A Delsarte–Yudin test of the axes through an eigenspace embedding of the Johnson graph J(8, 3) as a ground state of 1/r on ℝP¹⁹

N = 56 undirected axes in ℝ²⁰ act as classical particles. Two at an angle θ have the distance r = sin θ. The energy E sums 1/r over all 1540 pairs, and E₀ is its minimum. The candidate is the axes through the vertices of the Johnson graph J(8, 3), which is distance-regular with intersection array {15, 8, 3; 1, 4, 9}, projected on the eigenspace 1 of its adjacency matrix and normalized.

Bounds are rounded outwards (lower ones down, upper ones up). Unlike other decimals, differences from a bound (also as percentages) use its printed value.

A vertex has 15, 30, 10 others at graph distances 1, 2, 3. The eigenvalue equation for the inner products t_i at distance i reads 15t₁ = 1, 1 + 6t₁ + 8t₂ = t₁, 4t₁ + 8t₂ + 3t₃ = t₂, so they are 1/15, −1/6, 3/10. Their squares sum to 14/5 over all vertices, which confirms the dimension 56/(14/5) = 20. For axes these inner products are squared.

With t = cos²θ, a pair has f(t) = 1/(1 − t)^(1/2). The zonal polynomials of ℝP¹⁹ are P₁ = (20t − 1)/19, P₂ = (176t² − 44t + 1)/133, P₃ = (5824t³ − 3120t² + 360t − 5)/3059, P₄ = (6656t⁴ − 5824t³ + 1456t² − 104t + 1)/2185, P₅ = (34816t⁵ − 43520t⁴ + 17920t³ − 2800t² + 140t − 1)/6555, … Decimals are calculated from unrounded values, and then rounded.
t | partners n | f | P₁ | P₂ | P₃ | P₄ | P₅
1/225 | 15 | 1.0022297 | −41/855 | 5843/961875 | −0.0011315 | 0.00025905 | −6.5832×10⁻⁵
1/36 | 30 | 1.0141851 | −4/171 | −1/1539 | 283/318573 | −1163/2867157 | 0.00016585
9/100 | 10 | 1.0482848 | 4/95 | −137/11875 | 14227/6828125 | −0.00017181 | −0.00010161
So E/N = ½ Σ n f = 27.970923. The candidate's structure factors S_k = 1 + Σ n P_k are S₁ = 0, S₂ = 4088/4275, S₃ = 1.0305, S₄ = 0.99000, S₅ = 1.0030, so it's a 1-design. Any configuration's S_k are sums of squares, and for h = Σ c_k P_k,
2E/N = 56c₀ − h(1) + Σ n (f − h) + Σ_(k≥1) c_k S_k.
A bound needs h ≤ f and c₁, c₂, … ≥ 0.

Interpolating f at its own 1/225, 1/225, 1/36, 1/36, 9/100, 9/100 gives Newton coefficients 1.0022297, 0.50335195, 0.38676069, 0.33085295, 0.3155992, 0.3104874, and h = 1.0281415 + 0.59425668 P₁ + 0.48803358 P₂ + 0.38168719 P₃ + 0.21526826 P₄ + 0.058457172 P₅. It proves E₀/N ≥ 27.4050, and misses the candidate by (c₂S₂ + c₃S₃ + c₄S₄ + c₅S₅)/2 ≈ 0.566.

With S₁ = 0 the 55 partners have the mean t = 9/275, so Jensen's inequality suggests a tangent nearby. At t = 1/30, f = 1.0170953 and f′ = 0.52608375, so the tangent is h = 1.0258633 + 0.49977957 P₁. The slack f − h = (t − 1/30)² f⁽²⁾(ξ)/2 is nonnegative, like every derivative of f. Hence E₀/N ≥ (56c₀ − h(1))/2 ≈ (56 × 1.0258633 − 1.5256429)/2, and
27.96135 ≤ E₀/N ≤ 27.97093.

These bounds differ by 0.00958, which is 3.2% of the 0.303 saved over random positions. Of the slack, 26.0% comes from t = 1/225, 2.0% from t = 1/36 and 72.0% from t = 9/100. The candidate is not a ground state: numerical descent reaches a verified E/N ≤ 27.96295, which is below the candidate's E/N by 0.00797, or 83% of the gap. So 27.96135 ≤ E₀/N ≤ 27.96295.